Anticommuting sets for a compass model in a field on a graph of six sites and eight bonds

Each site has a spin ½ with Pauli matrices X, Y, Z, and a string is a product of these. Enclose the lowest eigenvalue E₀ of
  (a) H = −4X₁X₂ − 2Z₂Z₃ − 2Y₂Y₄ − 4X₃X₅ − 4Y₃Y₆ − 4Z₄Z₅ − 4X₄X₆ − 4Z₅Z₆ − Z₁ − Z₂ − 2Z₃ − 2Z₄ − Z₅ − Z₆
  (b) H = Y₁Y₂ + 4X₂X₃ + 4Z₂Z₄ + 4Y₃Y₅ + 4X₃X₆ + 4X₄X₅ + 4Y₄Y₆ + Z₅Z₆ − Z₁ − Z₂ − 2Z₃ − Z₄ − Z₅ − Z₆

Bounds are rounded outwards (lower ones down, upper ones up). Percentages come from the rounded numbers as printed.

(a) Giving each term its own lowest eigenvalue, E₀ ≥ −36. These terms anticommute:
  X₁X₂ with Z₂Z₃, Y₂Y₄, Z₁, Z₂
  Z₂Z₃ with Y₂Y₄, X₃X₅, Y₃Y₆
  Y₂Y₄ with Z₄Z₅, X₄X₆, Z₂, Z₄
  X₃X₅ with Y₃Y₆, Z₄Z₅, Z₅Z₆, Z₃, Z₅
  Y₃Y₆ with X₄X₆, Z₅Z₆, Z₃, Z₆
  Z₄Z₅ with X₄X₆
  X₄X₆ with Z₅Z₆, Z₄, Z₆
A sum Σ aP of mutually anticommuting strings squares to Σ a², so it is at least −√(Σ a²). Splitting the terms into such groups,
  −4X₁X₂ − 2Z₂Z₃ ≥ −√(16 + 4) = −2√5
  −2Y₂Y₄ − 4Z₄Z₅ − 4X₄X₆ ≥ −√(4 + 16 + 16) = −6
  −4X₃X₅ − 4Z₅Z₆ − 4Y₃Y₆ ≥ −√(16 + 16 + 16) = −4√3
  −Z₁ − Z₂ − 2Z₃ − 2Z₄ − Z₅ − Z₆ ≥ −8 (term by term)
and E₀ ≥ −14 − 4√3 − 2√5 ≥ −25.4004.

Putting a = ⟨P⟩ gives Σ⟨P⟩² ≤ 1 on any such set. These inequalities can be added with weights, even where the sets overlap. The weighted sets
  1 × {X₁X₂, Z₁}
  2 × {X₁X₂, Z₂Z₃, Y₂Y₄}
  1 × {X₁X₂, Y₂Y₄, Z₂}
  1 × {X₃X₅, Z₅}
  4 × {Y₂Y₄, Z₄Z₅, X₄X₆}
  2 × {Y₂Y₄, X₄X₆, Z₄}
  2 × {X₃X₅, Y₃Y₆, Z₃}
  4 × {X₃X₅, Y₃Y₆, Z₅Z₆}
  1 × {Y₃Y₆, X₄X₆, Z₆}
add up to 4⟨X₁X₂⟩² + 2⟨Z₂Z₃⟩² + 9⟨Y₂Y₄⟩² + 7⟨X₃X₅⟩² + 7⟨Y₃Y₆⟩² + 4⟨Z₄Z₅⟩² + 7⟨X₄X₆⟩² + 4⟨Z₅Z₆⟩² + ⟨Z₁⟩² + ⟨Z₂⟩² + 2⟨Z₃⟩² + 2⟨Z₄⟩² + ⟨Z₅⟩² + ⟨Z₆⟩² ≤ 18. By Cauchy–Schwarz, with each squared coupling divided by its coefficient in that sum,
  ⟨H⟩² ≤ 18·(16/4 + 4/2 + 4/9 + 16/7 + 16/7 + 16/4 + 16/7 + 16/4 + 1 + 1 + 4/2 + 4/2 + 1 + 1) = 3692/7,
so E₀ ≥ −22.9659.

For an upper bound, start from the state with Z₁ = Z₂ = Z₃ = Z₄ = Z₅ = Z₆ = 1. With c = cos θ and s = sin θ, U = exp(iθG/2) has U†PU = cP + i·sPG if P anticommutes with G. Apply U in turn for
  G = X₁Y₂, c₁ = 21/29, s₁ = −20/29
  G = X₃Y₆, c₂ = 12/13, s₂ = 5/13
  G = Y₄X₆, c₃ = 24/25, s₃ = −7/25
  G = Y₃X₅, c₄ = 24/25, s₄ = −7/25
Only products of the fixed strings have nonzero means in the starting state, so ⟨X₁X₂⟩ = −s₁ = 20/29, ⟨Z₂Z₃⟩ = c₁c₂c₄ = 6048/9425, ⟨Y₂Y₄⟩ = 0, ⟨X₃X₅⟩ = −c₂s₄ = 84/325, ⟨Y₃Y₆⟩ = s₂c₃ = 24/65, ⟨Z₄Z₅⟩ = c₃c₄ = 576/625, ⟨X₄X₆⟩ = −s₃ = 7/25, ⟨Z₅Z₆⟩ = c₂c₃c₄ = 6912/8125, ⟨Z₁⟩ = ⟨Z₂⟩ = c₁ = 21/29, ⟨Z₃⟩ = c₂c₄ = 288/325, ⟨Z₄⟩ = c₃ = 24/25, ⟨Z₅⟩ = c₄ = 24/25, ⟨Z₆⟩ = c₂c₃ = 288/325. This gives ⟨H⟩ = −4·(20/29) − 2·(6048/9425) − 4·(84/325) − 4·(24/65) − 4·(576/625) − 4·(7/25) − 4·(6912/8125) − 21/29 − 21/29 − 2·(288/325) − 2·(24/25) − 24/25 − 288/325 ≤ −21.7487.

Hence −22.9659 ≤ E₀ ≤ −21.7487, a gap of 5.6% of the trial energy's depth below the spectrum's mean (at 0). Numerically (uncertified) E₀ ≈ −22.0720, so the lower bound has 73% of the slack. In the numerical ground state the sets have Σ⟨P⟩² ≈ 0.98, 0.90, 0.99, 0.98, 0.93, 0.98, 0.98, 0.91, 0.98. Equality in the bound would need, among other things, ⟨X₃X₅⟩ ≈ 0.45, ⟨X₄X₆⟩ ≈ 0.45 and ⟨Z₂Z₃⟩ ≈ 0.78, where that state has 0.33, 0.35 and 0.59.

(b) Term by term, E₀ ≥ −33. These terms anticommute:
  Y₁Y₂ with X₂X₃, Z₂Z₄, Z₁, Z₂
  X₂X₃ with Z₂Z₄, Y₃Y₅, Z₂, Z₃
  Z₂Z₄ with X₄X₅, Y₄Y₆
  Y₃Y₅ with X₃X₆, X₄X₅, Z₅Z₆, Z₃, Z₅
  X₃X₆ with Y₄Y₆, Z₅Z₆, Z₃, Z₆
  X₄X₅ with Y₄Y₆, Z₅Z₆, Z₄, Z₅
  Y₄Y₆ with Z₅Z₆, Z₄, Z₆
Grouping the terms,
  −Z₂ + Y₁Y₂ + 4X₂X₃ ≥ −√(1 + 1 + 16) = −3√2
  −2Z₃ + 4Y₃Y₅ + 4X₃X₆ ≥ −√(4 + 16 + 16) = −6
  4Z₂Z₄ + 4X₄X₅ + 4Y₄Y₆ ≥ −√(16 + 16 + 16) = −4√3
  −Z₁ − Z₄ − Z₅ − Z₆ + Z₅Z₆ ≥ −5 (term by term)
and E₀ ≥ −11 − 3√2 − 4√3 ≥ −22.1709.

The weighted sets
  2 × {Y₁Y₂, Z₁}
  3 × {Y₁Y₂, X₂X₃, Z₂}
  3 × {Y₁Y₂, X₂X₃, Z₂Z₄}
  5 × {X₂X₃, Y₃Y₅, Z₃}
  3 × {Y₃Y₅, X₄X₅, Z₅}
  3 × {Y₃Y₅, X₃X₆, Z₃}
  4 × {Y₃Y₅, X₃X₆, Z₅Z₆}
  8 × {Z₂Z₄, X₄X₅, Y₄Y₆}
  3 × {X₄X₅, Y₄Y₆, Z₄}
  4 × {X₃X₆, Y₄Y₆, Z₆}
add up to 8⟨Y₁Y₂⟩² + 11⟨X₂X₃⟩² + 11⟨Z₂Z₄⟩² + 15⟨Y₃Y₅⟩² + 11⟨X₃X₆⟩² + 14⟨X₄X₅⟩² + 15⟨Y₄Y₆⟩² + 4⟨Z₅Z₆⟩² + 2⟨Z₁⟩² + 3⟨Z₂⟩² + 8⟨Z₃⟩² + 3⟨Z₄⟩² + 3⟨Z₅⟩² + 4⟨Z₆⟩² ≤ 38. By Cauchy–Schwarz,
  ⟨H⟩² ≤ 38·(1/8 + 16/11 + 16/11 + 16/15 + 16/11 + 16/14 + 16/15 + 1/4 + 1/2 + 1/3 + 4/8 + 1/3 + 1/3 + 1/4) = 1802093/4620,
so E₀ ≥ −19.7501.

For an upper bound, take these blocks side by side (unnormalized, with Z = 1 on ↑):
  |↑⟩ on site 1, with ⟨Y₁⟩ = 0, ⟨Z₁⟩ = 1
  3|↑↑↑⟩ − 4|↑↑↓⟩ + 6|↑↓↑⟩ − 3|↑↓↓⟩ − 4|↓↑↑⟩ + 5|↓↑↓⟩ − 3|↓↓↑⟩ + |↓↓↓⟩ on sites 2, 4 and 6, with ⟨X₂⟩ = ⟨X₆⟩ = −106/121, ⟨Y₂⟩ = 0, ⟨Z₂⟩ = ⟨Z₆⟩ = 19/121, ⟨X₄⟩ = 94/121, ⟨Z₄⟩ = 1/11, ⟨Z₂Z₄⟩ = −51/121, ⟨Y₄Y₆⟩ = −52/121
  2|↑↑⟩ − 2|↑↓⟩ + 2|↓↑⟩ − |↓↓⟩ on sites 3 and 5, with ⟨X₃⟩ = 12/13, ⟨Z₃⟩ = ⟨Z₅⟩ = 3/13, ⟨X₅⟩ = −12/13, ⟨Y₃Y₅⟩ = −4/13
A term's mean is the product of its parts' means in the blocks. This gives ⟨H⟩ = 4·(−106/121)·(12/13) + 4·(−51/121) + 4·(−4/13) + 4·(12/13)·(−106/121) + 4·(94/121)·(−12/13) + 4·(−52/121) + (3/13)·(19/121) − 1 − 19/121 − 2·(3/13) − 1/11 − 3/13 − 19/121 ≤ −16.0343.

Hence −19.7501 ≤ E₀ ≤ −16.0343, a gap of 23% of the trial energy's depth below the spectrum's mean (at 0). Numerically E₀ ≈ −16.9438, so the lower bound has 76% of the slack. In the ground state the sets have Σ⟨P⟩² ≈ 0.97, 0.66, 0.79, 0.86, 0.76, 0.81, 0.77, 0.93, 0.73, 0.86. Equality in the bound would need, among other things, ⟨Z₂Z₄⟩ ≈ −0.70, ⟨Z₄⟩ ≈ 0.64 and ⟨Z₅⟩ ≈ 0.64, where that state has −0.45, 0.03 and 0.10.